Sturmian bounds for H₁₀⁹⁺ as a piece of the honeycomb lattice

Nuclei 1–10, each of charge 1, are fixed in the xy plane at (0,0), (0,2), (1,1), (3,1), (4,0), (6,0), (7,1), (9,1), (10,0) and (10,2), with x in units of 0.25 and y in units of 0.25√3. An electron in ℝ³, at distances r₁, …, r₁₀ from them, has H = −½Δ − 1/r₁ − … − 1/r₁₀ in atomic units. We enclose its ground energy E.

Bounds are rounded outwards (lower ones down, upper ones up), and the ratios Mv/v up for E's lower bound and down for its upper one. Gaps and percentages of −E come from the printed bounds.

The point group C₂v makes the sites within {1,9}, {2,10}, {3,8}, {4,7} and {5,6} equivalent. The table gives the distances Rᵢⱼ, the potential of the other charges Zⱼ, and ⟨H⟩ (rounded up) in each nucleus's own 1s orbital. Distances, overlaps and matrices are shown rounded, but used unrounded.
site | to 1,9 | to 2,10 | to 3,8 | to 4,7 | to 5,6 | Σ Zⱼ/Rᵢⱼ | 1s energy
1 | 2.5 | 0.866, 2.65 | 0.5, 2.29 | 0.866, 1.80 | 1, 1.5 | 7.75 | −5.95
2 | 0.866, 2.65 | 2.5 | 0.5, 2.29 | 0.866, 1.80 | 1.32, 1.73 | 7.41 | −5.79
3 | 0.5, 2.29 | 0.5, 2.29 | 2 | 0.5, 1.5 | 0.866, 1.32 | 9.95 | −6.49
4 | 0.866, 1.80 | 0.866, 1.80 | 0.5, 1.5 | 1 | 0.5, 0.866 | 10.2 | −6.95
5 | 1, 1.5 | 1.32, 1.73 | 0.866, 1.32 | 0.5, 0.866 | 0.5 | 10.1 | −6.94
Site 4 gives E ≤ −6.95, and merging all 10 units of charge gives E ≥ −50.

In the inner product of −½Δ + k²/2, k/rᵢ = Σₙ Pᵢₙ/n, where Pᵢₙ projects on the n² Sturmians of shell n about site i (hydrogen orbitals, all with exponent k). So H ≥ −k²/2 exactly when K = Σ ZᵢPᵢₙ/n is at most k (Birman–Schwinger). Past shell N, replacing 1/n by 1/(N+1) raises K and gives a lower bound on E, while replacing it by 0 gives an upper bound. As Σₙ Pᵢₙ = 1, either leaves a finite matrix.

For N = 1, K ≤ 5 + ½Σ ZᵢPᵢ₁, and that sum's nonzero eigenvalues are those of Mᵢⱼ = S(Rᵢⱼ)Zⱼ, with the overlap S(R) = (1+kR)e^(−kR). For a positive v, the top one lies between the least and greatest (Mv)ᵢ/vᵢ (Collatz–Wielandt). At k = 5.8, S(0.5) = 0.215, S(0.866) = 0.040, S(1) = 0.021, S(1.32) = 0.0040, S(1.5) = 0.0016 and the rest are under 0.0005. Here are M, with its columns summed over equivalent sites, and a v:
M | 1,9 | 2,10 | 3,8 | 4,7 | 5,6 | v | Mv/v
1 | 1.000 | 0.040 | 0.215 | 0.040 | 0.022 | 1 | 1.594
2 | 0.040 | 1.000 | 0.215 | 0.040 | 0.005 | 1 | 1.558
3 | 0.215 | 0.215 | 1.000 | 0.216 | 0.044 | 2 | 1.475
4 | 0.040 | 0.040 | 0.216 | 1.021 | 0.254 | 2 | 1.532
5 | 0.022 | 0.005 | 0.044 | 0.254 | 1.215 | 2 | 1.526
So K ≤ 5 + 1.594/2 ≤ 5.8, and E ≥ −16.82.
For the upper bound, K ≥ Σ ZᵢPᵢ₁. At k = 2.9, S(0.5) = 0.575, S(0.866) = 0.285, S(1) = 0.215, S(1.32) = 0.104, S(1.5) = 0.069, S(1.73) = 0.040, S(1.80) = 0.033, S(2) = 0.021, S(2.29) = 0.0099, S(2.5) = 0.0059 and S(2.65) = 0.0040. Here are M, with its columns summed over equivalent sites, and a v:
M | 1,9 | 2,10 | 3,8 | 4,7 | 5,6 | v | Mv/v
1 | 1.006 | 0.289 | 0.585 | 0.318 | 0.284 | 4 | 3.225
2 | 0.289 | 1.006 | 0.585 | 0.318 | 0.144 | 4 | 2.980
3 | 0.585 | 0.585 | 1.021 | 0.644 | 0.389 | 6 | 3.005
4 | 0.318 | 0.318 | 0.644 | 1.215 | 0.860 | 7 | 2.989
5 | 0.284 | 0.144 | 0.389 | 0.860 | 1.575 | 7 | 3.012
So K reaches 2.980 ≥ 2.9, and E ≤ −4.205.

More shells, with k tuned, give these bounds in interval arithmetic. Only functions invariant under C₂v are needed, as the ground state is positive.
N | functions | tail 10/(N+1) | lower | upper | gap/(−E) | time
1 | 5 | 5 | −16.7 | −4.3 | 127% | 30 ms
2 | 20 | 10/3 | −11.5 | −6.5 | 51% | 20 ms
3 | 50 | 5/2 | −10.3 | −8.0 | 24% | 30 ms
4 | 100 | 2 | −9.92 | −8.97 | 9.8% | 40 ms
6 | 280 | 10/7 | −9.78 | −9.61 | 1.7% | 80 ms
8 | 600 | 10/9 | −9.752 | −9.708 | 0.45% | 0.3 s
12 | 1820 | 10/13 | −9.7441 | −9.7353 | 0.090% | 3.5 s
From N = 8 to 12 the gap falls like N^−4.0. The upper bound passes site 4's −6.95 by N = 3. An uncertified Ritz calculation in 466 Gaussians gives −9.7410.

A cut only misprices the weight beyond it. Here, uncertified, are the N = 12 trial state's weights ⟨Pᵢₙ⟩ in percent, the Gaussians' ⟨1/rᵢ⟩ = −∂E/∂Zᵢ, and the same derivative of the N = 2 lower bound.
site | n=1 | 2 | 3 | 4 | 5 | 6 | n>6 | ⟨1/rᵢ⟩ | at N=2
1 | 4.4 | 15.5 | 25.1 | 23.4 | 15.8 | 8.2 | 7.6 | 0.882 | 1.46
2 | 2.9 | 11.6 | 22.0 | 24.4 | 19.2 | 10.7 | 9.2 | 0.800 | 1.40
3 | 13.2 | 22.8 | 24.8 | 19.7 | 10.9 | 4.7 | 3.9 | 1.14 | 1.80
4 | 30.1 | 33.9 | 21.8 | 8.9 | 3.4 | 0.9 | 1.0 | 1.59 | 1.99
5 | 33.5 | 39.3 | 18.3 | 6.3 | 1.5 | 0.5 | 0.6 | 1.70 | 1.98
So ⟨−½Δ⟩ ≈ −9.741 + 2×0.882 + 2×0.800 + 2×1.14 + 2×1.59 + 2×1.70 ≈ 2.5. Cutting only some sites from 8 shells to 2 drops the lower bound from −9.752 to −10.26 for {2,10} (5.2% of −E), −10.17 for {1,9} (4.3%), −10.04 for {3,8} (3.0%), −9.851 for {4,7} (1.0%) and −9.818 for {5,6} (0.68%).

Taking one nucleus away, with the others fixed, releases its repulsion less the rise in E:
removed | N | new E | repulsion lost | net energy released
1 | 8 | [−8.976, −8.940] | [7.7451, 7.7452] | [6.941, 6.986]
2 | 8 | [−9.031, −8.998] | [7.4117, 7.4118] | [6.665, 6.708]
3 | 8 | [−8.823, −8.782] | [9.9501, 9.9502] | [8.988, 9.038]
4 | 8 | [−8.464, −8.414] | [10.2401, 10.2402] | [8.910, 8.969]
5 | 8 | [−8.308, −8.254] | [10.0652, 10.0653] | [8.575, 8.638]
Losing nucleus 3 provably releases most among these.